Local energies of the spin-(½, 1) XXZ two-leg ladder

Each cell n ∈ ℤ has spins aₙ and bₙ of lengths ½ and 1 (ħ = 1), and

H = Σₙ [aˣₙaˣₙ₊₁ + aʸₙaʸₙ₊₁ + bˣₙbˣₙ₊₁ + bʸₙbʸₙ₊₁ + 3 (aᶻₙaᶻₙ₊₁ + bᶻₙbᶻₙ₊₁) + 2 (aˣₙbˣₙ + aʸₙbʸₙ) + 6 aᶻₙbᶻₙ].

Bound the ground-state energy per cell, e, by Barta's inequality with Jastrow functions.

Bounds are rounded outwards (lower ones down, upper ones and ⟨H⟩ up). Gaps come from the printed bounds.

Turning a₁, b₂, a₃, b₄, … by π about z leaves no positive off-diagonal element. The ground state is then nonnegative, so for any ψ > 0, e is an average of the local energy Hψ/ψ per cell over configurations, and at least its minimum. For spins of length s and z component m, put ψ = φ Π √binomial(2s, s + m). A step from m to m ± 1 then contributes s ∓ m in place of a square root. A pattern lists the sites in the order a₁, b₁, a₂, … and repeats. In patterns, +, 0 and − are m = 1, 0 and −1.

For φ = 1 the local energy is 6.75 on ↑+, −1.25 on ↑0, 0.75 on ↑+↑0, −5.25 on ↑+↑−, −3.25 on ↑+↓− and −11.25 on ↑−↓+, and a search of all patterns finds nothing lower than −11.25.

For φ = Πₙ u^((bᶻₙ)²), lowering aᶻₙ and raising aᶻₙ₊₁ multiplies φ by 1; lowering bᶻₙ and raising bᶻₙ₊₁, by u^(−2bᶻₙ + 2bᶻₙ₊₁ + 2); lowering aᶻₙ and raising bᶻₙ, by u^(2bᶻₙ + 1) (with the values before the move).

pattern | local energy | at u = 9/4
↑+ | 6.75 | 6.7500
↑0 | 0.75 − u − u² | −6.5625
↑− | 0.75 − 2u⁻¹ | −0.1389
↑+↑0 | 1.25 − 0.5u | 0.1250
↑0↓0 | −1.25 − u − u² | −8.5625
↑−↓+ | −7.25 − 2(u⁻² + u⁻¹) | −8.5340

Each piece of the local energy depends on at most three consecutive spins, so a configuration is a path through overlapping words, and the lowest is a cycle. The table shows a few, including the lowest from a search of them all, the pattern ↑0↓0, so e ≥ −8.5625.

For φ = Πₙ u^((bᶻₙ)²) v^(2 bᶻₙaᶻₙ₊₁), lowering aᶻₙ and raising aᶻₙ₊₁ multiplies φ by v^(−2bᶻₙ₋₁ + 2bᶻₙ); lowering bᶻₙ and raising bᶻₙ₊₁, by u^(−2bᶻₙ + 2bᶻₙ₊₁ + 2) v^(−2aᶻₙ₊₁ + 2aᶻₙ₊₂); lowering aᶻₙ and raising bᶻₙ, by u^(2bᶻₙ + 1) v^(−2bᶻₙ₋₁ + 2aᶻₙ₊₁).

pattern | local energy | at u = 5/3, v = 5/3
↑+ | 6.75 | 6.7500
↑0 | 0.75 − uv − u² | −4.8056
↑− | 0.75 − 2u⁻¹v³ | −4.8056
↑+↑0 | 1.25 − 0.5uv⁻¹ | 0.7500
↑+↓− | −0.75 − 2u⁻²v² − 0.5v⁴ | −6.6080
↑0↑− | −1.75 − u⁻¹v − 0.5uv³ | −6.6080
↑0↓0 | −1.25 − uv⁻¹ − 0.5(u²v⁻² + u²v²) | −6.6080
↑−↓+ | −6.75 − 2(u⁻²v⁻² + u⁻¹v⁻³) − 0.5v⁻⁴ | −7.3332

With words of four spins, the search finds no cycle below the pattern ↑−↓+, so e ≥ −7.3332.

For φ = Πₙ u^(2 aᶻₙbᶻₙ) v^(2 aᶻₙaᶻₙ₊₁) w^((bᶻₙ)²) t^(bᶻₙbᶻₙ₊₁), lowering aᶻₙ and raising aᶻₙ₊₁ multiplies φ by u^(−2bᶻₙ + 2bᶻₙ₊₁) v^(−2aᶻₙ₋₁ + 2aᶻₙ₊₂); lowering bᶻₙ and raising bᶻₙ₊₁, by u^(−2aᶻₙ + 2aᶻₙ₊₁) w^(−2bᶻₙ + 2bᶻₙ₊₁ + 2) t^(−bᶻₙ₋₁ + bᶻₙ − bᶻₙ₊₁ + bᶻₙ₊₂ − 1); lowering aᶻₙ and raising bᶻₙ, by u^(−2bᶻₙ − 1) v^(−2aᶻₙ₋₁ − 2aᶻₙ₊₁) w^(2bᶻₙ + 1) t^(bᶻₙ₋₁ + bᶻₙ₊₁).

pattern | local energy | at u = 4/7, v = 4/5, w = 7/6, t = 4/7
↑+ | 6.75 | 6.7500
↑0 | 0.75 − u⁻¹v⁻²w − w²t⁻¹ | −4.8220
↑− | 0.75 − 2uv⁻²w⁻¹t⁻² | −3.9375
↑+↑0 | 2.25 − 0.5u⁻¹v⁻²wt² − t | 1.1577
↑+↓− | −0.75 − 0.5u⁻⁴v² − 2u⁻²w⁻²t³ | −4.5909
↑0↑− | −0.75 − 0.5u⁻¹v⁻²wt⁻² − t − uv⁻²w⁻¹ | −6.9716
↑0↓0 | −0.75 − 0.5(u⁻²w²t⁻¹ + v² + u²w²t⁻¹) − u⁻¹v²w | −6.4129
↑−↓+ | −6.75 − 2(uv²w⁻¹t² + u²w⁻²t³) − 0.5u⁴v² | −7.0784

With words of seven spins, the search finds no cycle below the pattern ↑−↓+, so e ≥ −7.0784.

A matrix-product state of bond dimension 32 gives e ≤ −7.0034. Each row below optimizes one factor for every product of z components of its type and of even degree. Distances count places in the order above. The factors printed above were simplified, so a row of the same type can do better. A gap is the distance to −7.0034 as a fraction of |e| ≈ 7.0034.

products | factors | e ≥ | gap | some lowest patterns | ⟨H⟩ in ψ | time
one site | 1 | −8.538 | 22% | ↑0↓0, ↑−↓+ | −1.545 | 0.01 s
pairs, distance ≤ 1 | 3 | −7.25001 | 3.5% | ↑+↓−, ↑0↓0, ↑−↓+ | −0.99999 | 0.01 s
pairs, distance ≤ 2 | 5 | −7.052 | 0.69% | ↑+↓−, ↑0↑−, ↑0↓0 | −5.940 | 0.02 s
pairs, distance ≤ 3 | 7 | −7.033 | 0.42% | ↑+↓−, ↑−↓+, ↑+↑+↓−↓− | −6.149 | 0.06 s
pairs, distance ≤ 4 | 9 | −7.029 | 0.37% | ↑−↓+, ↑0↓+↑−↓0, ↑0↑−↓+↓0↓+↑− | −6.027 | 0.5 s
degree ≤ 4, distance ≤ 2 | 9 | −7.041 | 0.54% | ↓+, ↑+↓−, ↑0↓0 | −6.068 | 0.05 s
degree ≤ 4, distance ≤ 3 | 19 | −7.0131 | 0.14% | ↑0↓0, ↑−↓+, ↑+↑−↑0↓−↓+↓0 | −6.354 | 0.4 s

So local energies and that state give −7.0131 ≤ e ≤ −7.0034. The lower bound comes from the optimized factors of the row “degree ≤ 4, distance ≤ 3”, by a separate certificate that is not printed. For comparison, locally translation-invariant density matrices on seven spins give e ≥ −7.0054 (1 s), a gap of 0.0020, which is 4.9 times narrower than the 0.0097 of local energies. Altogether, with those density matrices, −7.0054 ≤ e ≤ −7.0034.